Ising model on the close-packed bilayer, with J₁, J₁′, J₃, J₃′ and h

The infinite close-packed bilayer consists of the integer points (x, y, z) with z = 0 or 1 and x − y ≡ z mod 3, with metric R² = x² + xy + y² + 2z². Each site has a spin σ = ±1, and H = Σ J σᵢσⱼ − Σ h σᵢ, counting each pair once, with couplings labelled by symmetry class.

class | R² | example | pairs per site
1 | 3 | (0,0,0) to (1,1,0), Δz = 0 | 3
1′ | 3 | (0,0,0) to (1,0,1), Δz = ±1 | 3/2
3 | 9 | (0,0,0) to (3,0,0), Δz = 0 | 3
3′ | 9 | (0,0,0) to (2,1,1), Δz = ±1 | 3

Bound the ground-state energy per site, E₀, for (J₁, J₁′, J₃, J₃′, h) = (4, −2, 1, −1, 16), (6, 1, −1, 1, 10), (12, −13, −5, 12, 14), (4, 3, 2, −2, 20), (20, 7, 7, −6, 147) and (10, −10, 3, 3, 29).

With spatial averages M = ⟨σ⟩ and C = ⟨σᵢσⱼ⟩, the energy per site is E = 3J₁C₁ + (3/2)J₁′C₁′ + 3J₃C₃ + 3J₃′C₃′ − hM. An inequality that holds in every state of a small cluster can be averaged over all the cluster's symmetry images. That makes it a linear constraint on these moments in any configuration, periodic or not. Below, a, b, c, … are the values on a cluster's sites, in order, and brackets give the classes of their pairs. Each step adds a constraint that the last optimum violates, and minimizes E again. The steps were picked from a wider search, with the final certificate known.

For (4, −2, 1, −1, 16), E = −16M + 12C₁ − 3C₁′ + 3C₃ − 3C₃′. Term by term, E ≥ −37 at the moments (M, C₁, C₁′, C₃, C₃′) = (1, −1, 1, −1, 1).
On the pair a (0,0,0), b (1,1,0) [in class 1], L₁ = ⟨(1−a)(1−b)⟩ = 1 − 2M + C₁ ≥ 0. It was −2 at the last optimum; now linear programming gives E ≥ −21 at (0, −1, 1, −1, 1).
On the equilateral triangle a (0,0,0), b (1,1,0), c (1,0,1) [ab in class 1; ac, bc in 1′], ⟨(a+b−c)²⟩ = 3 + 2C₁ − 4C₁′ ≥ 1, as the sum is odd, so L₂ = 1 + C₁ − 2C₁′ ≥ 0. It was −2; now E ≥ −18 at (0, −1, 0, −1, 1).
On (0,0,0), (−1,2,0), (2,1,1) [ab in 1; ac, bc in 3′], (a+b−c)² ≥ 1 gives L₃ = 1 + C₁ − 2C₃′ ≥ 0. It was −2; now E ≥ −15 at (0, −1, 0, −1, 0).
On (0,0,0), (1,1,0), (−1,2,0) [all pairs in class 1], (a+b+c)² ≥ 1 gives L₄ = 1 + 3C₁ ≥ 0. It was −2; now E ≥ −43/3 at (1/3, −1/3, 1/3, −1, 1/3).
On (0,0,0), (3,0,0) [in class 3], L₅ = ⟨(1−a)(1−b)⟩ = 1 − 2M + C₃ ≥ 0. It was −2/3; now E ≥ −37/3 at (1/3, −1/3, 1/3, −1/3, 1/3).
On the centred triangle a (0,0,0), b (3,0,0), c (1,1,0), d (0,3,0) [ac, bc, cd in 1; ab, ad, bd in 3], ⟨(a+b+c+d−1)²⟩ = 5 − 8M + 6C₁ + 6C₃ ≥ 1, so L₆ = 2 − 4M + 3C₁ + 3C₃ ≥ 0. It was −4/3; now E ≥ −11 at (1/2, 0, 1/2, 0, 1/2).
On the tetrahedron a (0,0,0), b (1,1,0), c (−1,2,0), d (0,−1,1) [ab, ac, bc in 1; ad in 1′; bd, cd in 3′], ⟨(a+b+c−d−1)²⟩ = 5 − 4M + 6C₁ − 2C₁′ − 4C₃′ ≥ 1, so L₇ = 2 − 2M + 3C₁ − C₁′ − 2C₃′ ≥ 0. It was −1/2; now E ≥ −41/4 at (1/2, 0, 1/2, 0, 1/4).
On the regular tetrahedron a (2,−1,0), b (0,0,0), c (1,1,0), d (1,0,1) [ab, ac, bc in 1; ad, bd, cd in 1′], ⟨(a+b+c−d−1)²⟩ = 5 − 4M + 6C₁ − 6C₁′ ≥ 1, so L₈ = 2 − 2M + 3C₁ − 3C₁′ ≥ 0. It was −1/2; now E ≥ −10 at (1/2, 0, 1/3, 0, 1/3).
The certificate is E + 10 = (15/4)L₁ + (3/4)L₅ + (3/4)L₆ + (3/2)L₇ + (1/2)L₈, in which no term is negative. From above, a search of periodic cells suggests σ = −1 only at (0,0,0), (1,3,1), with periods (2,2,0), (−2,4,0) (8-site cell). Per cell 12 of 24, 4 of 12, 12 of 24 and 8 of 24 pairs are antiparallel, which matches the optimum, so E₀ = −10.
Relative to the ordering energy (a uniformly random configuration’s energy minus this one’s), 10, the gap went 270%, 110%, 80%, 50%, 43%, 23%, 10%, 2.5%, 0, and dropping one constraint reopens it to 50% (L₁), 10% (L₅), 10% (L₆), 5.0% (L₇) or 2.5% (L₈). For general couplings the multipliers are (6J₁ + 6J₁′ − 18J₃ + 12J₃′ + 3h)/8 on L₁, (6J₃ + 3h − 18J₁ − 6J₁′ − 12J₃′)/8 on L₅, (6J₁ + 2J₁′ + 6J₃ + 4J₃′ − h)/8 on L₆, −3J₃′/2 on L₇ and (J₃′ − J₁′)/2 on L₈. Varying h alone, the proof holds for 14 ≤ h ≤ 22. Above 22 the structure is beaten by σ = +1 everywhere, with moments (1, 1, 1, 1, 1).

For (6, 1, −1, 1, 10), E = −10M + 18C₁ + (3/2)C₁′ − 3C₃ + 3C₃′. With L₁ to L₈, E ≥ −101/6 at (1/3, −1/3, −1, 1, −1).
On (0,0,0), (2,1,1) [in class 3′], L₉ = ⟨(1−a)(1−b)⟩ = 1 − 2M + C₃′ ≥ 0. It was −2/3; now E ≥ −89/6 at (1/3, −1/3, −1, 1, −1/3).
On (0,0,0), (1,0,1) [in class 1′], L₁₀ = ⟨(1−a)(1−b)⟩ = 1 − 2M + C₁′ ≥ 0. It was −2/3; now E ≥ −83/6 at (1/3, −1/3, −1/3, 1, −1/3).
On the sites of L₈, ⟨(a+b+c+d−1)²⟩ = 5 − 8M + 6C₁ + 6C₁′ ≥ 1, so L₁₁ = 2 − 4M + 3C₁ + 3C₁′ ≥ 0. It was −4/3; now E ≥ −79/6 at (1/3, −1/3, 1/9, 1, −1/3).
On (0,0,0), (0,3,0), (1,0,1) [ac in 1′; ab in 3; bc in 3′], (b+c−a)² ≥ 1 gives L₁₂ = 1 − C₁′ − C₃ + C₃′ ≥ 0. It was −4/9; now E ≥ −71/6 at (1/3, −1/3, 1/9, 1, 1/9).
The certificate is E + 71/6 = (19/6)L₄ + (2/3)L₈ + (13/6)L₁₁ + 3L₁₂. Take σ = −1 only where x + y ≡ 0 mod 3 (6-site cell). Per cell 12 of 18, 4 of 9, 0 of 18 and 8 of 18 pairs are antiparallel, which matches the optimum, so E₀ = −71/6.
Relative to the ordering energy, 71/6, the gap went 42%, 25%, 17%, 11%, 0, and dropping one constraint reopens it to 54% (L₄), 17% (L₁₁) or 11% (L₁₂). Dropping just L₈ costs nothing. For general couplings the multipliers are (6J₁ + J₁′ + 2J₃′ − 2h)/6 on L₄, (−3J₃ − 3J₃′)/2 on L₇, (9J₃ + 5J₃′ + h − 2J₁′)/6 on L₈, (J₁′ + 2J₃′ + h)/6 on L₁₁ and −3J₃ on L₁₂. Varying h alone, the proof holds for 6 ≤ h ≤ 39/2.

For (12, −13, −5, 12, 14), E = −14M + 36C₁ − (39/2)C₁′ − 15C₃ + 36C₃′. With L₁ to L₁₂, E ≥ −99/2 at (0, −1/3, 1/3, −1/3, −1).
On the sites of L₃, (a+b+c)² ≥ 1 gives L₁₃ = 1 + C₁ + 2C₃′ ≥ 0. It was −4/3; now E ≥ −235/6 at (1/3, −1/3, 1/9, 5/9, −1/3).
On the tetrahedron a (0,0,0), b (0,3,0), c (1,0,1), d (−1,1,1) [cd in 1; ac, ad in 1′; ab in 3; bc, bd in 3′], ⟨(b+c+d−a−1)²⟩ = 5 − 4M + 2C₁ − 4C₁′ − 2C₃ + 4C₃′ ≥ 1, so L₁₄ = 2 − 2M + C₁ − 2C₁′ − C₃ + 2C₃′ ≥ 0. It was −4/9; now E ≥ −73/2 at (1/5, −1/3, −1/15, 11/15, −1/3).
On the sites of L₇, ⟨(a+b+c+d−1)²⟩ = 5 − 8M + 6C₁ + 2C₁′ + 4C₃′ ≥ 1, so L₁₅ = 2 − 4M + 3C₁ + C₁′ + 2C₃′ ≥ 0. It was −8/15; now E ≥ −649/18 at (1/9, −1/3, 1/9, 5/9, −1/3).
On a (0,0,0), b (−1,2,0), c (0,3,0), d (1,0,1), e (−1,1,1), f (2,1,1), add these lines, whose means follow the arrows:
  −(b + c + d + f) → −4M
  ab + de → 2C₁
  −(ad + be) − 2ae → −4C₁′
  −2(ac + ef) → −4C₃
  2(af + bf + cd + ce) → 8C₃′
  bd − cf → 0, in a further class 2, with R² = 6
Over 2⁶ states the least sum is −6, so L₁₆ = 3 − 2M + C₁ − 2C₁′ − 2C₃ + 4C₃′ ≥ 0. It was −2/9; now E ≥ −71/2 at (0, −1/3, 1/3, 1/3, −1/3).
The certificate is E + 71/2 = 7L₄ + (3/2)L₈ + 4L₁₂ + 5L₁₃ + (11/2)L₁₆. Take σ = −1 only where y ≡ 0, 1 mod 4 (8-site cell). Per cell 16 of 24, 4 of 12, 8 of 24 and 16 of 24 pairs are antiparallel, which matches the optimum, so E₀ = −71/2.
Relative to the ordering energy, 71/2, the gap went 39%, 10%, 2.8%, 1.6%, 0, and dropping one constraint reopens it to 25% (L₄), 1.9% (L₁₂), 13% (L₁₃) or 1.6% (L₁₆). Dropping just L₈ costs nothing. As C₃ = 1/3 − (1/2)L₄ + (1/3)L₈ − (1/3)L₁₂ + (5/6)L₁₃ − (1/3)L₁₆, any configuration within ε of E₀ has 1/3 − (1/12)ε ≤ C₃ ≤ 1/3 + (2/9)ε.

For (4, 3, 2, −2, 20), E = −20M + 12C₁ + (9/2)C₁′ + 6C₃ − 6C₃′. With L₁ to L₁₆, E ≥ −13 at (1/2, 0, 0, 0, 1/2).
On a (2,−1,0), b (0,0,0), c (3,0,0), d (1,1,0), e (2,2,0), f (0,3,0), g (1,0,1), add:
  −(e + f + g) − 2(a + b + d) − 3c → −12M
  ab + ac + ad + bd + cd + ce + ef → 7C₁
  ag + bg + dg → 3C₁′
  bc + cf → 2C₃
  −(eg + fg) → −2C₃′
Over 2⁷ states the least sum is −6, so L₁₇ = 6 − 12M + 7C₁ + 3C₁′ + 2C₃ − 2C₃′ ≥ 0. It was −1; now E ≥ −73/6 at (1/3, 1/9, −1/3, −1/3, 5/9).
The certificate is E + 73/6 = (13/6)L₃ + (7/3)L₅ + (2/3)L₆ + (2/3)L₁₁ + (5/6)L₁₇. Take σ = −1 only where x − y ≡ 0, 4 mod 9 (6-site cell). Per cell 8 of 18, 6 of 9, 12 of 18 and 4 of 18 pairs are antiparallel, which matches the optimum, so E₀ = −73/6.
Relative to the ordering energy, 73/6, the gap went 6.8%, 0, and dropping one constraint reopens it to 14% (L₃), 1.6% (L₅), 11% (L₆) or 6.8% (L₁₇). Dropping just L₁₁ costs nothing. The simpler choice of σ = −1 only where x + y + z ≡ 0 mod 2 (4-site cell) has moments (0, −1/3, 1/3, −1/3, 1/3), so the certificate's nonzero terms are L₅ = 2/3, L₁₁ = 2 and L₁₇ = 10/3, and it lies (7/3)·(2/3) + (2/3)·2 + (5/6)·(10/3) = 17/3 above the lower bound.

For (20, 7, 7, −6, 147), E = −147M + 60C₁ + (21/2)C₁′ + 21C₃ − 18C₃′. With L₁ to L₁₇, E ≥ −807/10 at (3/5, 1/5, 1/5, 1/5, 3/5).
On a (0,0,0), b (1,1,0), c (−1,2,0), d (0,3,0), e (1,0,1), f (−1,1,1), g (2,1,1), k (0,2,1), add:
  −6(b + k) − 9(a + c + e + f) → −48M
  5(ac + ef) + 3(cd + eg) + 2(ab + bc + ek + fk) → 24C₁
  2(ae + af + be + bk + cf + ck) → 12C₁′
  3(ad + fg) → 6C₃
  −3(ag + cg + de + df) → −12C₃′
  2(ak + bf + ce) − 6dg → 0, in class 2
Over 2⁸ states the least sum is −26, so L₁₈ = 13 − 24M + 12C₁ + 6C₁′ + 3C₃ − 6C₃′ ≥ 0. It was −4/5; now E ≥ −159/2 at (2/3, 1/3, 1/3, 1/3, 2/3).
The certificate is E + 159/2 = (75/2)L₁ + (9/2)L₃ + (33/2)L₅ + (3/2)L₁₀ + (3/2)L₁₈. Take σ = −1 only where 4x − y ≡ 0, 7 mod 18 (12-site cell). Per cell 12 of 36, 6 of 18, 12 of 36 and 6 of 36 pairs are antiparallel, which matches the optimum, so E₀ = −159/2.
Relative to the ordering energy, 159/2, the gap went 1.5%, 0, and dropping one constraint reopens it to 6.8% (L₁), 28% (L₅), 1.3% (L₁₀) or 1.5% (L₁₈). Dropping just L₃ costs nothing. The simpler choice of σ = −1 only at (0,0,0), (1,3,1), with periods (2,2,0), (−2,4,0) (8-site cell) has moments (1/2, 0, 1/3, 0, 1/3), so the certificate's nonzero terms are L₃ = 1/3, L₁₀ = 1/3 and L₁₈ = 1, and it lies (9/2)·(1/3) + (3/2)·(1/3) + (3/2)·1 = 7/2 above the lower bound.

For (10, −10, 3, 3, 29), E = −29M + 30C₁ − 15C₁′ + 9C₃ + 9C₃′. With L₁ to L₁₈, E ≥ −45/2 at (1/4, −1/6, 1/3, −1/6, −5/12).
On the sites of L₁₈, add:
  −3(a + c + e + f) − 6(d + g) → −24M
  5(ac + ef) + 4(cd + eg) + 2(ab + bc + ek + fk) + bd + gk → 28C₁
  −(bg + dk) − 2(ae + af + be + bk + cf + ck) → −14C₁′
  4(ad + fg) → 8C₃
  2(ag + cg + de + df) → 8C₃′
  6dg − 2(ak + bf + ce) → 0, in class 2
Over 2⁸ states the least sum is −18, so L₁₉ = 9 − 12M + 14C₁ − 7C₁′ + 4C₃ + 4C₃′ ≥ 0. It was −1; now E ≥ −270/13 at (17/39, −11/117, 11/39, 1/117, −5/39).
On a (2,−1,0), b (0,0,0), c (3,0,0), d (1,1,0), e (−1,2,0), f (2,2,0), g (0,3,0), k (1,0,1), l (2,1,1), m (0,2,1), add:
  −4(a + b + c + d + e + f + g) → −28M
  3(ab + ac + be + cf + eg + fg) + 2(ad + bd + cd + de + df + dg) − (kl + km + lm) → 27C₁
  −2(ak + bk + cl + em + fl + gm) → −12C₁′
  ae + af + bc + bg + cg + ef → 6C₃
  2(am + bl + cm + el + fk + gk) → 12C₃′
Over 2¹⁰ states the least sum is −19, so L₂₀ = 19 − 28M + 27C₁ − 12C₁′ + 6C₃ + 12C₃′ ≥ 0. It was −8/13; now E ≥ −62/3 at (1/3, 1/9, 5/9, −1/3, −1/3).
The certificate is E + 62/3 = (3/4)L₂ + (7/6)L₆ + L₈ + (1/2)L₁₉ + (7/12)L₂₀. Take σ = −1 only at (2,−1,0), (0,0,0), (4,1,0), (0,−1,1), (1,0,1), (5,1,1), with periods (3,3,0), (−3,6,0) (18-site cell). Per cell 24 of 54, 6 of 27, 36 of 54 and 36 of 54 pairs are antiparallel, which matches the optimum, so E₀ = −62/3.
Relative to the ordering energy, 62/3, the gap went 8.9%, 0.50%, 0, and dropping one constraint reopens it to 0.73% (L₆), 1.4% (L₈), 1.6% (L₁₉) or 0.50% (L₂₀). Dropping just L₂ costs nothing. As M = 1/3 − (1/3)L₆ − (1/2)L₈ + (1/2)L₁₉ − (1/6)L₂₀, any configuration within ε of E₀ has 1/3 − (1/2)ε ≤ M ≤ 1/3 + ε.

The searches whose results were kept took 2 s.